Which types of cubic operator raise the lower bound

Example 1: hydroxylamine, in 6-31G

Hydroxylamine (H₃NO, SMILES NO). Its nuclei are fixed at these points, in Å:
N 0.683 0.149 0
O −0.719 −0.14 0
H3 1.061 −0.322 −0.821
H4 1.061 −0.322 0.821
H5 −1.153 0.723 0
We keep 14 electrons in 22 localized RHF/6-31G orbitals, and freeze 4 core electrons. Filled in Hartree–Fock: 1 = sp(N), 2 = σ(N–O), 3 = σ(N–H3), 4 = σ(N–H4), 5 = sp(O), 6 = pz(O), 7 = σ(O–H5). Empty: 8 = σ*(N–O), 9 = σ*(N–H3), 10 = σ*(N–H4), 11 = σ*(O–H5). Outer (empty, and beyond the valence shells): 12–15 = s, px, py, pz on N; 16–19 = s, px, py, pz on O; 20 = s on H3; 21 = s on H4; 22 = s on H5.

H is the Hamiltonian in these orbitals, defined by its integrals rounded to doubles, and E₀ is its lowest singlet energy, in this finite basis and not the continuum. Energies are in millihartree, measured from the Hartree–Fock energy, rounded to −130.92419 hartree. Hartree–Fock means the solution that our iterations reach, which need not be the lowest. Bounds are proved, rounding errors included, and other numbers are only computed. The bounds are rounded outwards, and the windows between them come from the printed numbers, as do percentages. A solve can stop short of its optimum, usually by under 0.1 millihartree, so two solves of the same program can differ slightly.

A lower bound L comes from a semidefinite program that writes H − L as a sum of squares, plus terms that vanish at this electron number and spin. The P, Q and G conditions supply the squares O†O in which O is a sum of terms a_p a_q (P), of terms a†_p a†_q (Q), or of terms a†_p a_q and a constant (G). The T2′ condition supplies (C + u)†(C + u) + (C + v)(C + v)†, whose three-body parts cancel. Here C is a sum of cubic terms a†_p a_q a_r, and u and v are sums of single annihilators. We use the doublet part of T2′, in which C has spin ½ and is a sum of terms E_pq a_r, where E_pq = a†_p↑ a_q↑ + a†_p↓ a_q↓. The dual program minimizes the energy over one- and two-electron density matrices that give the vanishing terms a zero mean and no allowed square a negative one. No real state need have these relaxed density matrices. A square's mean is a quadratic form in its coefficients, so each condition says that this form's matrix has no negative eigenvalue. To write it, we normal-order the terms with respect to Hartree–Fock, and count distinct products of spin-orbital operators as orthonormal.

An upper bound comes from a trial state, for which we try two or more choices of orbitals and starting point, suggested by a rough solve with T2′, and keep the most promising. Apart from the bound, we compute the state's second-order perturbation correction, from a random sample of its terms if there are too many to sum.

A selected-CI trial state of about 1.8 million determinants in localized orbitals gives E₀ ≤ −255.5, and second-order perturbation theory would lower its energy by 0.46. P, Q and G give E₀ ≥ −311.9, so the window between the bounds is 56.4 wide.

The whole T2′ matrix has rows for 22³ = 10648 index triples pqr. It gives E₀ ≥ −257.5, a window of 2.0. We now build it up by type, with u and v ranging over all orbitals. We sort the orbitals into classes: f = 1–7 (filled); e = 8–11 (empty valence); o = 12–22 (outer). A pattern such as o†fo stands for the terms a†_p a_q a_r with p in o, one of q and r in f and the other in o, and ∗ is any orbital. Each round tries adding each of several patterns, and keeps the one that gains most per new triple. We stop after 11 rounds, or sooner if we have 94% of the whole matrix's gain or fewer than three candidates.

Before trying a change, we find the lowest and the fifth-lowest eigenvalue of the enlarged T2′ matrix at the present relaxed density matrices, in thousandths. A negative eigenvalue is a violation, and any above −0.05 is shown as 0.

We consider the patterns with at most one ∗. A round's candidates are those that hold under 45% of all triples and would add something, counting as one any that would add the same triples. If that makes 20 or more, we cut them down to those that would add at least 10% to our triples, or at least 2% of all triples. If there are more than twelve candidates, we make a quick estimate of the lowest eigenvalue with each, and try the seven with the lowest ratio of that to (new triples)^0.6, and four others at random.

Round 1. We try 11 of the 33 candidates.
pattern | new triples | lowest eigenvalue | fifth
f†ff | 343 | −2.9 | −1.4
f†fe | 392 | −5.3 | −3.0
f†f∗ | 1813 | −7.5 | −4.8
f†ee | 112 | −2.6 | 0
f†e∗ | 1120 | −10.7 | −5.0
f†o∗ | 2541 | −4.4 | −1.3
e†ff | 196 | −4.5 | 0
e†fe | 224 | −3.0 | −1.8
e†eo | 352 | 0 | 0
o†fe | 616 | 0 | 0
∗†ff | 1078 | −15.4 | −4.0
Gains (here and below, from the unrounded bounds), largest first: ∗†ff 20.5, f†e∗ 8.8, f†f∗ 6.1, e†ff 1.4, f†fe 1.0, f†o∗ 0.95, e†fe 0.32, f†ee 0.19, f†ff 0.07, e†eo 0.00, o†fe 0.00.
We add ∗†ff, which makes 1078 triples and gives E₀ ≥ −291.4, a window of 35.9.

Round 2, with ∗†ff. We try 11 of the 28 candidates.
pattern | new triples | lowest eigenvalue | fifth
f†fe | 392 | −9.0 | −3.3
f†fo | 1078 | −3.0 | −1.5
f†ee | 112 | −4.4 | −0.6
f†e∗ | 1120 | −9.5 | −5.0
e†fe | 224 | −4.4 | −3.2
e†e∗ | 640 | −6.7 | −4.2
o†e∗ | 1760 | −5.6 | −2.6
o†o∗ | 3993 | −5.1 | −2.8
∗†fe | 1232 | −11.0 | −5.1
∗†fo | 3388 | −5.6 | −3.7
∗†ee | 352 | −5.2 | −2.7
Gains, largest first: ∗†fe 12.8, f†e∗ 10.3, ∗†fo 9.3, o†o∗ 7.7, o†e∗ 7.1, e†e∗ 6.0, f†fe 4.8, e†fe 4.1, f†fo 3.5, ∗†ee 2.2, f†ee 1.1.
We add e†fe, which makes 1302 triples and gives E₀ ≥ −287.4, a window of 31.9.

Round 3, with ∗†ff and e†fe. We try 11 of the 25 candidates.
pattern | new triples | lowest eigenvalue | fifth
f†fe | 392 | −7.4 | −1.8
f†f∗ | 1470 | −8.6 | −3.3
f†e∗ | 1120 | −9.1 | −4.3
e†fo | 616 | −4.0 | −2.3
e†eo | 352 | −1.1 | −0.4
e†e∗ | 416 | −4.1 | −1.2
e†o∗ | 1452 | −4.4 | −2.7
o†ee | 176 | −1.0 | −0.4
o†eo | 968 | −3.7 | −0.8
∗†fe | 1008 | −7.7 | −3.0
∗†ee | 352 | −4.3 | −2.1
Gains, largest first: f†e∗ 9.4, f†f∗ 9.0, ∗†fe 8.7, e†o∗ 6.9, e†fo 4.7, f†fe 4.0, ∗†ee 2.2, e†e∗ 1.9, o†eo 1.9, e†eo 1.1, o†ee 0.50.
We add f†fe, which makes 1694 triples and gives E₀ ≥ −283.4, a window of 27.9.

Round 4, with ∗†ff, e†fe and f†fe. We try 11 of the 22 candidates.
pattern | new triples | lowest eigenvalue | fifth
f†fo | 1078 | −3.1 | −1.4
f†eo | 616 | −1.8 | −1.0
f†e∗ | 728 | −4.5 | −1.9
f†oo | 847 | −2.9 | −0.9
f†o∗ | 2541 | −5.3 | −2.7
e†fo | 616 | −3.0 | −1.4
o†fe | 616 | −2.8 | −1.4
o†fo | 1694 | −4.1 | −2.3
o†ee | 176 | −1.1 | −0.5
o†eo | 968 | −2.1 | −1.6
∗†eo | 1936 | −2.5 | −2.0
Gains, largest first: f†o∗ 10.3, o†fo 7.7, ∗†eo 6.4, f†e∗ 5.5, f†fo 5.0, e†fo 4.8, o†fe 4.7, o†eo 3.7, f†eo 2.2, f†oo 2.2, o†ee 0.54.
We add e†fo, which makes 2310 triples and gives E₀ ≥ −278.6, a window of 23.1.

Round 5, with ∗†ff, e†fe, f†fe and e†fo. We try 11 of the 20 candidates.
pattern | new triples | lowest eigenvalue | fifth
f†fo | 1078 | −1.4 | −0.8
f†e∗ | 728 | −3.7 | −1.2
e†eo | 352 | −0.3 | −0.2
o†fe | 616 | −2.6 | −1.4
o†fo | 1694 | −2.6 | −1.8
o†f∗ | 2310 | −3.0 | −2.3
o†eo | 968 | −1.8 | −1.1
o†e∗ | 1760 | −3.1 | −2.0
o†o∗ | 3993 | −2.8 | −2.1
∗†fo | 2772 | −2.6 | −1.9
∗†ee | 352 | −1.7 | −0.8
Gains, largest first: o†f∗ 11.7, o†o∗ 9.6, ∗†fo 9.1, o†e∗ 8.5, o†fo 6.4, o†fe 5.2, f†e∗ 5.1, f†fo 3.9, o†eo 2.6, ∗†ee 2.5, e†eo 0.60.
We add o†fe, which makes 2926 triples and gives E₀ ≥ −273.4, a window of 17.9.

Round 6, with ∗†ff, e†fe, f†fe, e†fo and o†fe. We try 11 of the 18 candidates.
pattern | new triples | lowest eigenvalue | fifth
f†eo | 616 | −1.0 | −0.5
f†e∗ | 728 | −2.9 | −1.2
f†oo | 847 | −1.4 | −0.6
e†oo | 484 | −0.4 | −0.1
o†fo | 1694 | −2.6 | −1.9
o†eo | 968 | −1.9 | −1.2
o†e∗ | 1144 | −2.2 | −1.5
o†o∗ | 3993 | −2.9 | −2.1
∗†fo | 2772 | −2.7 | −2.0
∗†ee | 352 | −1.7 | −0.9
∗†eo | 1936 | −2.2 | −1.3
Gains, largest first: ∗†fo 8.7, o†o∗ 8.5, o†fo 6.5, ∗†eo 4.6, f†e∗ 4.1, o†e∗ 3.3, ∗†ee 2.6, o†eo 2.4, f†oo 2.3, f†eo 2.0, e†oo 0.43.
We add ∗†ee, which makes 3278 triples and gives E₀ ≥ −270.8, a window of 15.3.

Round 7, with ∗†ff, e†fe, f†fe, e†fo, o†fe and ∗†ee. We try 11 of the 14 candidates.
pattern | new triples | lowest eigenvalue | fifth
f†eo | 616 | −1.7 | −0.6
f†oo | 847 | −1.6 | −0.7
f†o∗ | 2541 | −3.2 | −1.8
e†eo | 352 | −0.2 | −0.1
e†oo | 484 | −0.1 | 0
e†o∗ | 836 | −0.3 | −0.2
o†fo | 1694 | −3.0 | −2.0
o†eo | 968 | −1.7 | −1.3
∗†fo | 2772 | −3.1 | −2.2
∗†eo | 1936 | −2.2 | −1.5
∗†oo | 2662 | −1.9 | −0.9
Gains, largest first: ∗†fo 9.1, f†o∗ 8.5, o†fo 7.6, ∗†eo 5.5, ∗†oo 3.9, f†oo 2.6, o†eo 2.6, f†eo 2.3, e†o∗ 0.75, e†eo 0.51, e†oo 0.25.
We add o†fo, which makes 4972 triples and gives E₀ ≥ −263.3, a window of 7.8.

Round 8, with ∗†ff, e†fe, f†fe, e†fo, o†fe, ∗†ee and o†fo.
pattern | new triples | lowest eigenvalue | fifth
f†fo | 1078 | −0.5 | −0.2
f†eo | 616 | −1.9 | −0.5
f†oo | 847 | −0.6 | −0.3
f†o∗ | 2541 | −2.5 | −1.3
e†eo | 352 | −0.1 | −0.1
e†oo | 484 | −0.1 | 0
e†o∗ | 836 | −0.1 | −0.1
o†eo | 968 | −1.1 | −0.4
o†oo | 1331 | −0.6 | −0.4
o†o∗ | 2299 | −1.3 | −0.7
∗†eo | 1936 | −2.1 | −0.8
∗†oo | 2662 | −0.7 | −0.6
Gains, largest first: f†o∗ 4.6, ∗†eo 3.8, f†eo 2.7, ∗†oo 1.7, f†fo 1.5, o†o∗ 1.4, f†oo 1.1, o†eo 0.94, o†oo 0.72, e†o∗ 0.49, e†eo 0.32, e†oo 0.15.
We add f†eo, which makes 5588 triples and gives E₀ ≥ −260.6, a window of 5.1.

So 52% of the triples gain 51.3 of the possible 54.4, or 94%.

Example 2: methoxyamine with its C–O bond stretched to 2.45 Å, in 6-31G

The definitions and methods carry over from above, with every symbol now referring to this example.

Methoxyamine (CH₅NO, SMILES CON), with its C–O bond stretched from 1.41 to 2.45 Å. Its nuclei are fixed at these points, in Å:
C 0.574 −1.748 0
O −0.758 0.309 0
N 0.098 1.457 0
H4 −0.152 −2.558 0
H5 1.204 −1.809 −0.892
H6 1.204 −1.809 0.892
H7 −0.158 1.998 −0.824
H8 −0.158 1.998 0.824
We keep 20 electrons in 34 localized RHF/6-31G orbitals, and freeze 6 core electrons. Filled in Hartree–Fock: 1 = σ(C–O), 2 = σ(C–H4), 3 = σ(C–H5), 4 = σ(C–H6), 5 = s(O), 6 = pz(O), 7 = σ(O–N), 8 = sp(N), 9 = σ(N–H7), 10 = σ(N–H8). Empty: 11 = σ*(C–O), 12 = σ*(C–H4), 13 = σ*(C–H5), 14 = σ*(C–H6), 15 = σ*(O–N), 16 = σ*(N–H7), 17 = σ*(N–H8). Outer (empty, and beyond the valence shells): 18–21 = s, px, py, pz on C; 22–25 = s, px, py, pz on O; 26–29 = s, px, py, pz on N; 30 = s on H4; 31 = s on H5; 32 = s on H6; 33 = s on H7; 34 = s on H8.

Energies are in millihartree, measured from the Hartree–Fock energy, rounded to −169.76488 hartree.

A selected-CI trial state of about 1 million determinants in natural orbitals gives E₀ ≤ −429.2, and second-order perturbation theory would lower its energy by 12.5. P, Q and G give E₀ ≥ −546.0, so the window between the bounds is 116.8 wide.

The whole T2′ matrix has rows for 34³ = 39304 index triples pqr. It gives E₀ ≥ −445.1, a window of 15.9. We now build it up by type, with u and v ranging over all orbitals. We sort the orbitals into classes: b = 2–4, 9, 10 (filled bonds to H); B = 12–14, 16, 17 (empty antibonds to H); f = 1, 5–8 (other filled); e = 11, 15, 18–34 (other empty). A pattern such as e†be stands for the terms a†_p a_q a_r with p in e, one of q and r in b and the other in e, and ∗ is any orbital.

We consider the patterns with at most one ∗.

Round 1. We try 11 of the 65 candidates.
pattern | new triples | lowest eigenvalue | fifth
b†bf | 250 | −2.5 | 0
b†fe | 950 | −0.5 | 0
f†be | 950 | 0 | 0
f†Be | 950 | 0 | 0
f†ff | 125 | −1.2 | 0
f†fe | 950 | −4.9 | −1.5
f†f∗ | 1575 | −7.6 | −2.9
f†ee | 1805 | −7.4 | 0
f†e∗ | 4655 | −13.5 | −3.4
∗†ff | 850 | −5.8 | −1.7
∗†ee | 12274 | −10.3 | −0.8
Gains (here and below, from the unrounded bounds), largest first: f†e∗ 6.5, ∗†ee 4.0, ∗†ff 2.7, f†ee 1.9, f†f∗ 1.4, f†fe 0.43, b†bf 0.00, b†fe 0.00, f†be 0.00, f†Be 0.00, f†ff 0.00.
We add ∗†ff, which makes 850 triples and gives E₀ ≥ −543.3, a window of 114.1.

Round 2, with ∗†ff. We try 11 of the 60 candidates.
pattern | new triples | lowest eigenvalue | fifth
b†bB | 250 | −4.5 | −0.9
b†bf | 250 | −3.2 | −0.6
b†be | 950 | −13.4 | −1.5
b†b∗ | 1575 | −14.2 | −4.4
B†bb | 125 | −3.1 | −0.4
B†bf | 250 | −7.2 | −0.4
B†Be | 950 | −10.3 | −0.5
B†f∗ | 1450 | −8.1 | −2.6
f†be | 950 | −3.0 | −0.9
∗†bf | 1700 | −14.9 | −3.8
∗†ee | 12274 | −13.0 | −4.2
Gains, largest first: ∗†ee 10.1, ∗†bf 6.6, b†b∗ 4.5, B†f∗ 2.4, b†be 2.0, B†bf 1.7, B†Be 1.3, b†bB 0.96, f†be 0.92, B†bb 0.56, b†bf 0.18.
We add B†bf, which makes 1100 triples and gives E₀ ≥ −541.5, a window of 112.3.

Round 3, with ∗†ff and B†bf. We try 11 of the 59 candidates.
pattern | new triples | lowest eigenvalue | fifth
b†bB | 250 | −4.9 | −1.4
b†be | 950 | −13.3 | −2.1
b†b∗ | 1575 | −14.1 | −4.8
b†f∗ | 1450 | −4.1 | −2.9
B†bb | 125 | −4.5 | −1.8
B†BB | 125 | −2.9 | −0.5
B†Be | 950 | −9.5 | −0.8
f†bf | 250 | −3.1 | −1.0
f†fe | 950 | −9.2 | −3.2
e†b∗ | 5985 | −11.2 | −3.8
e†BB | 475 | −1.1 | −0.3
Gains, largest first: e†b∗ 8.1, b†b∗ 5.5, f†fe 4.0, b†be 2.2, B†bb 1.4, b†bB 1.4, B†Be 1.2, b†f∗ 1.1, f†bf 0.75, B†BB 0.52, e†BB 0.36.
We add B†bb, which makes 1225 triples and gives E₀ ≥ −540.1, a window of 110.9.

Round 4, with ∗†ff, B†bf and B†bb. We try 11 of the 58 candidates.
pattern | new triples | lowest eigenvalue | fifth
b†bB | 250 | −4.2 | −2.4
b†be | 950 | −13.5 | −2.6
b†b∗ | 1575 | −14.3 | −5.8
b†Bf | 250 | −0.9 | −0.3
b†ee | 1805 | −1.7 | −0.1
B†BB | 125 | −3.5 | −1.8
B†Be | 950 | −9.9 | −1.1
B†f∗ | 1200 | −4.4 | −2.1
f†fe | 950 | −9.2 | −3.2
f†f∗ | 1450 | −11.2 | −5.7
e†B∗ | 5985 | −5.8 | −4.8
Gains, largest first: b†b∗ 7.9, f†f∗ 6.8, e†B∗ 5.8, f†fe 4.4, b†bB 2.8, b†be 2.7, B†Be 1.4, B†f∗ 0.93, B†BB 0.78, b†Bf 0.19, b†ee 0.11.
We add b†bB, which makes 1475 triples and gives E₀ ≥ −537.3, a window of 108.1.

Round 5, with ∗†ff, B†bf, B†bb and b†bB. We try 11 of the 52 candidates.
pattern | new triples | lowest eigenvalue | fifth
b†bf | 250 | −4.8 | −0.7
b†be | 950 | −13.9 | −2.8
b†b∗ | 1325 | −14.4 | −3.8
B†Be | 950 | −10.0 | −1.3
B†B∗ | 1575 | −10.8 | −4.2
f†fe | 950 | −8.9 | −3.1
f†f∗ | 1450 | −10.9 | −5.3
f†ee | 1805 | −7.2 | −1.3
e†fe | 3610 | −8.5 | −5.7
e†f∗ | 5510 | −13.9 | −7.1
∗†BB | 850 | −3.4 | −2.3
Gains, largest first: e†f∗ 22.7, e†fe 12.1, f†f∗ 7.1, b†b∗ 5.1, f†fe 4.6, B†B∗ 4.1, b†be 3.9, f†ee 3.4, ∗†BB 2.7, B†Be 2.0, b†bf 0.52.
We add f†f∗, which makes 2925 triples and gives E₀ ≥ −530.2, a window of 101.0.

Round 6, with ∗†ff, B†bf, B†bb, b†bB and f†f∗. We try 11 of the 43 candidates.
pattern | new triples | lowest eigenvalue | fifth
b†be | 950 | −9.8 | −3.4
b†b∗ | 1325 | −10.1 | −3.8
b†Be | 950 | −2.7 | −0.3
b†B∗ | 1325 | −7.4 | −3.0
B†be | 950 | −2.5 | −1.2
f†b∗ | 1325 | −4.5 | −3.3
f†ee | 1805 | −9.6 | −1.5
e†bb | 475 | −3.9 | −1.6
e†bf | 950 | −5.9 | −2.5
∗†bb | 725 | −4.7 | −2.2
∗†bB | 1450 | −4.4 | −2.8
Gains, largest first: e†bf 8.3, ∗†bb 7.3, f†b∗ 6.1, e†bb 5.6, f†ee 5.5, b†b∗ 4.7, ∗†bB 3.9, b†be 3.4, b†B∗ 2.3, B†be 1.9, b†Be 0.42.
We add e†bb, which makes 3400 triples and gives E₀ ≥ −524.6, a window of 95.4.

Round 7, with ∗†ff, B†bf, B†bb, b†bB, f†f∗ and e†bb. We try 11 of the 41 candidates.
pattern | new triples | lowest eigenvalue | fifth
b†be | 950 | −8.2 | −2.5
b†b∗ | 1325 | −8.6 | −3.2
b†B∗ | 1325 | −6.0 | −1.8
b†ee | 1805 | −2.1 | −0.3
B†ee | 1805 | −0.9 | −0.6
f†be | 950 | −3.3 | −1.7
f†ee | 1805 | −9.4 | −1.4
f†e∗ | 3705 | −11.9 | −4.2
e†bf | 950 | −6.4 | −2.7
e†f∗ | 5510 | −13.5 | −7.1
∗†bf | 1200 | −6.9 | −3.2
Gains, largest first: e†f∗ 30.7, ∗†bf 12.2, e†bf 11.6, f†e∗ 10.7, f†ee 5.4, b†b∗ 4.4, f†be 4.4, b†be 2.9, b†B∗ 2.2, B†ee 1.2, b†ee 0.32.
We add e†bf, which makes 4350 triples and gives E₀ ≥ −513.0, a window of 83.8.

Round 8, with ∗†ff, B†bf, B†bb, b†bB, f†f∗, e†bb and e†bf. We try 11 of the 39 candidates.
pattern | new triples | lowest eigenvalue | fifth
b†be | 950 | −6.6 | −2.2
b†b∗ | 1325 | −7.0 | −3.1
b†B∗ | 1325 | −5.9 | −1.8
b†e∗ | 4655 | −7.6 | −3.9
f†b∗ | 1325 | −3.6 | −2.6
f†B∗ | 1325 | −3.3 | −1.9
f†ee | 1805 | −9.2 | −1.0
f†e∗ | 3705 | −11.4 | −3.4
∗†BB | 850 | −3.8 | −1.8
∗†Be | 6460 | −5.0 | −2.9
∗†fe | 5510 | −10.8 | −6.4
Gains, largest first: ∗†fe 19.6, f†e∗ 7.8, ∗†Be 5.4, f†ee 5.2, b†e∗ 4.5, f†b∗ 4.2, b†b∗ 3.9, ∗†BB 2.5, b†be 2.2, b†B∗ 1.9, f†B∗ 1.5.
We add ∗†fe, which makes 9860 triples and gives E₀ ≥ −493.4, a window of 64.2.

Round 9, with ∗†ff, B†bf, B†bb, b†bB, f†f∗, e†bb, e†bf and ∗†fe. We try 11 of the 31 candidates.
pattern | new triples | lowest eigenvalue | fifth
b†be | 950 | −5.4 | −2.2
b†b∗ | 1325 | −6.2 | −3.2
b†B∗ | 1325 | −5.5 | −1.5
B†b∗ | 1200 | −4.3 | −3.2
B†Be | 950 | −2.1 | −0.9
B†B∗ | 1575 | −4.6 | −3.1
B†ee | 1805 | −1.1 | −0.6
e†bB | 950 | −1.5 | −1.0
e†b∗ | 4560 | −3.1 | −2.4
∗†bB | 1450 | −4.4 | −2.4
∗†BB | 850 | −4.2 | −1.8
Gains, largest first: e†b∗ 8.3, B†b∗ 7.8, ∗†bB 6.5, B†B∗ 6.4, b†b∗ 4.6, b†B∗ 3.7, ∗†BB 3.4, b†be 2.7, e†bB 2.3, B†Be 1.8, B†ee 1.5.
We add B†b∗, which makes 11060 triples and gives E₀ ≥ −485.7, a window of 56.5.

Round 10, with ∗†ff, B†bf, B†bb, b†bB, f†f∗, e†bb, e†bf, ∗†fe and B†b∗. We try 11 of the 29 candidates.
pattern | new triples | lowest eigenvalue | fifth
b†be | 950 | −4.5 | −1.5
b†b∗ | 1325 | −5.2 | −2.9
b†B∗ | 1325 | −3.4 | −1.4
b†ee | 1805 | −3.8 | −0.8
b†e∗ | 3705 | −5.5 | −2.8
B†Be | 950 | −1.6 | −0.7
B†B∗ | 1325 | −3.2 | −1.4
f†b∗ | 1325 | −2.5 | −1.2
f†e∗ | 3705 | −5.4 | −1.5
e†be | 3610 | −2.7 | −1.6
∗†ee | 12274 | −6.0 | −4.0
Gains, largest first: ∗†ee 14.9, b†e∗ 8.4, e†be 8.1, f†e∗ 7.2, b†b∗ 5.8, b†B∗ 3.9, b†ee 3.4, f†b∗ 3.0, b†be 2.6, B†B∗ 2.5, B†Be 1.0.
We add b†b∗, which makes 12385 triples and gives E₀ ≥ −479.9, a window of 50.7.

Round 11, with ∗†ff, B†bf, B†bb, b†bB, f†f∗, e†bb, e†bf, ∗†fe, B†b∗ and b†b∗. We try 11 of the 27 candidates.
pattern | new triples | lowest eigenvalue | fifth
b†Be | 950 | −2.4 | −0.7
b†B∗ | 1325 | −3.8 | −1.3
B†Be | 950 | −4.9 | −0.6
B†B∗ | 1325 | −5.5 | −1.4
B†e∗ | 2755 | −5.1 | −0.9
f†be | 950 | −0.6 | −0.2
f†B∗ | 1325 | −1.9 | −0.6
f†ee | 1805 | −4.0 | −0.8
f†e∗ | 3705 | −6.5 | −1.3
∗†BB | 850 | −1.0 | −0.8
∗†ee | 12274 | −5.7 | −3.4
Gains, largest first: ∗†ee 13.8, f†e∗ 7.5, f†ee 4.1, b†B∗ 4.0, B†B∗ 3.7, B†e∗ 3.3, f†B∗ 3.1, b†Be 2.3, ∗†BB 2.2, B†Be 1.8, f†be 0.98.
We add b†B∗, which makes 13710 triples and gives E₀ ≥ −475.9, a window of 46.7.

So 35% of the triples gain 70.1 of the possible 100.9, or 69%.

Example 3: the molecule CH₄N₂O (SMILES NN1CO1) with its H5–N1–N2–O dihedral at 0°, in STO-3G

The definitions and methods carry over from above, with every symbol now referring to this example.

The molecule CH₄N₂O (SMILES NN1CO1, with its heavy atoms numbered from the left), turned about its N1–N2 bond so that the dihedral H5–N1–N2–O is 0° (from 89°). Its nuclei are fixed at these points, in Å:
N1 −0.055 −0.03 1.411
N2 0.552 −0.014 0.193
C −0.118 0.63 −0.86
O −0.135 −0.752 −0.874
H5 −0.91 −0.571 1.363
H6 −0.223 0.884 1.834
H7 −1.072 1.122 −0.663
H8 0.505 1.11 −1.609
We keep 24 electrons in 20 localized RHF/STO-3G orbitals, and freeze 8 core electrons. Filled in Hartree–Fock: 1 = sp(N1), 2 = σ(N1–N2), 3 = σ(N1–H5), 4 = σ(N1–H6), 5 = sp(N2), 6 = σ(N2–C), 7 = σ(N2–O), 8 = σ(C–O), 9 = σ(C–H7), 10 = σ(C–H8), 11 = s(O), 12 = p(O). Empty: 13 = σ*(N1–N2), 14 = σ*(N1–H5), 15 = σ*(N1–H6), 16 = σ*(N2–C), 17 = σ*(N2–O), 18 = σ*(C–O), 19 = σ*(C–H7), 20 = σ*(C–H8).

Energies are in millihartree, measured from the Hartree–Fock energy, rounded to −220.91674 hartree.

A selected-CI trial state of about 500,000 determinants in localized orbitals gives E₀ ≤ −245.1, and second-order perturbation theory would lower its energy by 0.90. P, Q and G give E₀ ≥ −325.2, so the window between the bounds is 80.1 wide.

The whole T2′ matrix has rows for 20³ = 8000 index triples pqr. It gives E₀ ≥ −248.8, a window of 3.7. We now build it up by type, with u and v ranging over all orbitals. We sort the orbitals into classes: n = 1, 5, 11, 12 (filled, on one atom); f = 2–4, 6–10 (other filled); e = 13–20 (empty). A pattern such as e†ne stands for the terms a†_p a_q a_r with p in e, one of q and r in n and the other in e, and ∗ is any orbital. Each round tries adding each of several patterns, and keeps the one that gains most.

We consider the patterns with at most one ∗. If there are more than twelve candidates, we make a quick estimate of the lowest eigenvalue with each, and try the seven with the lowest estimates, and four others at random.

Round 1. We try 11 of the 33 candidates.
pattern | new triples | lowest eigenvalue | fifth
f†nf | 512 | −0.7 | −0.3
f†ne | 512 | −0.2 | 0
f†ee | 512 | −14.2 | −6.8
f†e∗ | 2048 | −15.9 | −9.8
e†ne | 512 | −1.4 | −0.4
e†ff | 512 | −11.0 | −1.7
e†f∗ | 2048 | −20.5 | −13.8
e†e∗ | 2048 | −11.9 | −8.5
∗†ne | 1280 | −2.2 | −1.2
∗†ff | 1280 | −11.9 | −4.3
∗†ee | 1280 | −19.9 | −13.2
Gains (here and below, from the unrounded bounds), largest first: ∗†ee 37.1, f†e∗ 26.0, e†f∗ 22.7, e†e∗ 16.9, f†ee 12.1, ∗†ff 4.5, e†ff 3.7, ∗†ne 0.17, e†ne 0.05, f†nf 0.01, f†ne 0.00.
We add ∗†ee, which makes 1280 triples and gives E₀ ≥ −288.1, a window of 43.0.

Round 2, with ∗†ee. We try 11 of the 28 candidates.
pattern | new triples | lowest eigenvalue | fifth
n†ff | 256 | −2.0 | −1.2
f†nn | 128 | −0.6 | −0.2
f†nf | 512 | −4.0 | −2.3
f†fe | 1024 | −8.5 | −7.0
f†f∗ | 2048 | −11.9 | −9.7
f†e∗ | 1536 | −11.0 | −8.4
e†n∗ | 1152 | −5.3 | −2.8
e†fe | 1024 | −8.9 | −7.0
e†f∗ | 2048 | −11.2 | −8.5
e†e∗ | 1536 | −10.2 | −8.0
∗†fe | 2560 | −13.3 | −11.0
Gains, largest first: ∗†fe 23.7, f†e∗ 19.7, e†f∗ 18.2, f†f∗ 17.3, e†e∗ 14.6, f†fe 13.1, e†fe 11.4, e†n∗ 3.3, f†nf 1.6, n†ff 0.74, f†nn 0.21.
We add ∗†fe, which makes 3840 triples and gives E₀ ≥ −264.4, a window of 19.3.

Round 3, with ∗†ee and ∗†fe. We try 11 of the 19 candidates.
pattern | new triples | lowest eigenvalue | fifth
n†ne | 256 | −2.9 | −1.8
n†n∗ | 576 | −3.6 | −2.5
n†ff | 256 | −1.2 | −0.5
f†n∗ | 1152 | −3.1 | −2.0
f†f∗ | 1024 | −2.8 | −1.5
e†ne | 512 | −3.0 | −0.5
e†n∗ | 1152 | −3.9 | −2.0
e†f∗ | 1024 | −3.7 | −1.9
∗†nf | 1280 | −3.0 | −2.1
∗†ne | 1280 | −4.3 | −2.8
∗†ff | 1280 | −2.1 | −1.6
Gains, largest first: ∗†ne 8.0, e†n∗ 6.3, n†n∗ 5.8, e†f∗ 5.4, f†n∗ 5.1, ∗†nf 4.5, n†ne 4.2, ∗†ff 3.9, f†f∗ 2.6, e†ne 2.0, n†ff 0.80.
We add ∗†ne, which makes 5120 triples and gives E₀ ≥ −256.4, a window of 11.3.

Round 4, with ∗†ee, ∗†fe and ∗†ne. We try 11 of the 18 candidates.
pattern | new triples | lowest eigenvalue | fifth
n†nn | 64 | −0.7 | −0.1
n†f∗ | 512 | −1.1 | −0.5
f†nf | 512 | −1.2 | −0.6
f†n∗ | 640 | −1.3 | −0.6
f†ff | 512 | −1.4 | −0.6
f†f∗ | 1024 | −2.0 | −0.9
e†nn | 128 | −0.8 | −0.2
e†n∗ | 640 | −1.5 | −0.7
e†f∗ | 1024 | −1.8 | −1.2
∗†nf | 1280 | −1.6 | −1.0
∗†ff | 1280 | −1.6 | −1.0
Gains, largest first: e†f∗ 3.9, ∗†ff 3.4, ∗†nf 2.7, e†n∗ 2.6, f†f∗ 2.1, f†n∗ 1.5, f†nf 1.3, f†ff 1.2, n†f∗ 1.0, e†nn 0.88, n†nn 0.20.
We add e†f∗, which makes 6144 triples and gives E₀ ≥ −252.5, a window of 7.4.

So 77% of the triples gain 72.7 of the possible 76.4, or 95%.